Weighted clusters for the spin-1/2 J–Q model on a modulated triangular lattice, J = (1, 0.8, 0.6), Q = 1

Spins 1/2 sit on an infinite triangular lattice with a periodic pattern of couplings. Its 2D cell has four sites (A1 to A3, B), and A2(1,−1) is A2 shifted by (1,−1) cells. Each cell's twelve bonds form three symmetry classes:
class 1, J₁ = 1: A1–A2, A1–A3, A2–A3 (making triangles)
class 2, J₂ = 0.8: A1–A2(1,−1), A1–A3(1,0), A2–A3(0,1) (making triangles)
class 3, J₃ = 0.6: A1–B, A1–B(0,−1), A2–B, A2–B(−1,0), A3–B(−1,0), A3–B(0,−1) (making a connected net)
H = Σ J Sᵢ·Sⱼ − Q Σ R counts each bond once, with Q = 1 and ħ = 1. Each cell has a term R on the rings A1–A2–A3(0,1)–B, A1–A2–B–A3(1,0), A1–A2(1,−1)–A3(1,−1)–B(0,−1), A1–A2(1,−1)–B(0,−1)–A3, A1–A3–A2(0,−1)–B(0,−1) and A1–A3(1,0)–A2(1,0)–B. On a ring 1–2–3–4, R = Π₁₂Π₃₄ + Π₁₄Π₂₃, with the singlet projector Πᵢⱼ = 1/4 − Sᵢ·Sⱼ. Bound the ground-state energy per site, e.

Bounds are rounded outwards (lower ones down, upper ones up), and a tiny safety margin can shift even round values. Gaps and percentages come from the printed numbers.

Let c₁, c₂, c₃ be the means of ⟨S·S⟩ over each class and r that of ⟨R⟩ over the rings. Then e = 0.75 c₁ + 0.6 c₂ + 0.9 c₃ − 1.5 r. One bond has S·S = −3/4, 1/4 at total spin 0, 1, with levels −0.75, 0.25 in class 1; −0.6, 0.2 in class 2; −0.45, 0.15 in class 3. R lies between 0 and 3/2. Term by term, e ≥ −(3/4) × 0.75 − (3/4) × 0.6 − (3/2) × 0.45 − (3/2) × 1.5 = −3.9375.

Any state bounds e from above. These repeat a unit along the given cell vectors, perhaps with commuting or disjoint gates on top, so that interval arithmetic can evaluate them on the infinite lattice.
optimized unit | repeated by | e ≤
twelve unentangled spins | (1,1) (1,−2) | −0.7031
one 16-site cluster | (2,−2) (1,1) | −1.0533
one 16-site cluster joined by three 4-site gates | (2,−2) (1,1) | −1.0948

For Anderson's cluster bound, spread one cell's total couplings, 3 for c₁, 2.4 for c₂, 3.6 for c₃ and −6 for r, over the matching terms in a cluster, to make an operator W. Averaged over its symmetry copies, ⟨W⟩ = 4e in the ground state, so e ≥ λ/4 for its lowest eigenvalue λ. The weights can be tuned, and other terms added with weights that cancel over equivalent places, since neither changes that average. These are six of 47 clusters tried with tuned weights, each the best trade-off of bound and simplicity in its size range, except V, picked as a weaker contrast:
I, A1 with two of its six neighbours and three further sites: A1, A2, A3, B(−1,0), A1(−1,0), A1(−1,1)
II, a class-2 triangle with five of its nine neighbours: A1, A3(1,0), A2(1,−1), B, B(0,−1), A2, A3, A2(1,0)
III, A1 with its six neighbours and four further sites: A1, A2, A3, B, B(0,−1), A3(1,0), A2(1,−1), A2(1,0), A3(1,−1), A2(0,−1), A3(0,1)
IV, a class-1 triangle with its nine neighbours: A1, A2, A3, B, B(−1,0), B(0,−1), A1(−1,0), A2(0,−1), A3(1,0), A3(0,1), A1(−1,1), A2(1,−1)
V, B with its six neighbours and six further sites: B, A1, A2, A1(0,1), A2(1,0), A3(1,0), A3(0,1), A3, A1(1,0), A2(0,1), A1(−1,1), A2(1,−1), A3(1,1)
VI, A1 with its six neighbours and seven further sites: A1, A3(1,0), A2(1,−1), B(1,−1), B, B(0,−1), A2, A3, A2(1,0), A3(1,−1), A1(1,0), A1(1,−1), A1(0,1), A1(0,−1)

The table has certified lower bounds on e, with the number of free weights in brackets. The gap is from a row's best bound to the best trial state's energy, relative to 0.9073, that state's depth below the infinite-temperature energy −0.1875.
cluster | sites | bonds by class | equal weights | tuned weights | added pair terms | added four-site terms | gap | seconds
I | 6 | 3+2+4 | −1.9651 | −1.6876 (2) | none free | none free | 65% | <0.1
II | 8 | 4+3+7 | −1.8942 | −1.3803 (13) | −1.3753 (19) | −1.3487 (88) | 28% | 0.4
III | 11 | 5+5+10 | −1.6214 | −1.3284 (10) | −1.3264 (16) | −1.3112 (67) | 24% | 4
IV | 12 | 3+9+12 | −1.4578 | −1.3094 (2) | none free | −1.3066 (3) | 23% | 0.6
V | 13 | 9+9+6 | −1.5505 | −1.3452 (2) | −1.3443 (4) | −1.3346 (10) | 26% | 2
VI | 14 | 9+5+14 | −1.5664 | −1.2957 (15) | −1.2903 (34) | not run | 22% | 7
On VI, tuned weights close 57% of the gap from −1.5664 and added pair terms 1.1%. The 12 sites of IV beat the 13 of V by 0.028.

Number the sites of IV from 1 to 12. Each row's terms share its weight evenly.
for | terms | equal weight | mean in a ground state of that W | tuned weight
c₁ | 1–2, 1–3, 2–3 | 3 | −0.235 | 3
c₂ | 1–9, 1–12, 2–10, 2–11, 3–7, 3–8 | 1.6 | −0.095 | 2.34
c₂ | 7–8, 9–12, 10–11 | 0.8 | −0.424 | 0.06
c₃ | 1–4, 1–6, 2–4, 2–5, 3–5, 3–6 | 1.8 | −0.185 | 5.14
c₃ | 4–9, 4–10, 5–7, 5–11, 6–8, 6–12 | 1.8 | −0.350 | −1.54
r | 1–2–4–9, 1–2–10–4, 1–3–8–6, 1–12–6–3, 7–3–2–5, 11–2–3–5 | −6 | 0.612 | −6
Equal weights let c₂ be −0.424 on 7–8 but −0.095 on the equivalent 1–9. Tuning gives these two terms the weights 0.020 and 0.39, and both means become −0.194 in a mixture of the tuned W's lowest states. For total Sᶻ = 0, 1, 2, 3, 4, W's lowest levels are −5.2375, −5.2366, −5.2366, −5.2366, −3.1014, and no other sector goes below the least of them. With these rounded weights, interval Cholesky factorization proves W ≥ −5.2375, so e ≥ −1.3094.

The best lower bound is the table's entry for VI with added pair terms, whose certificate isn't printed. So −1.2903 ≤ e ≤ −1.0948, which is 0.3917 to 0.5872 below the unentangled state's −0.7031. Diagonalizing 20 sites with periods (2,−3) (1,1) gives an uncertified −1.2620.
uncertified mean | optimum of cluster VI | best trial state | difference × coefficient in e
c₁ | −0.1997 | −0.1814 | 0.0137
c₂ | −0.1791 | −0.1569 | 0.0133
c₃ | −0.1992 | −0.1671 | 0.0289
r | 0.5692 | 0.4762 | 0.1395
The last column adds up to 0.1954, which differs from cluster VI's gap of 0.1955 owing to rounding.

Retuning cluster IV, without added terms, at other values of Q gives these bounds, beside its uncertified means:
Q | e ≥ | c₁ | c₂ | c₃ | r
0.25 | −0.6690 | −0.21 | −0.20 | −0.21 | 0.55
0.5 | −0.8792 | −0.20 | −0.20 | −0.21 | 0.57
0.75 | −1.0930 | −0.19 | −0.20 | −0.21 | 0.57
1.25 | −1.5271 | −0.18 | −0.19 | −0.21 | 0.58
1.5 | −1.7454 | −0.17 | −0.19 | −0.21 | 0.58
2 | −2.1833 | −0.17 | −0.19 | −0.21 | 0.58
Used as a trial state at another Q, the original ground state has energy e + (−1.5 r)(Q − 1), which can't be below that row's bound. Since e ≤ −1.0948, Q = 2 gives r ≤ (−2.1833 + 1.0948)/(−1.5) ≤ 0.726 and Q = 0.25 gives r ≥ (−0.6690 + 1.0948)/1.125 ≥ 0.378.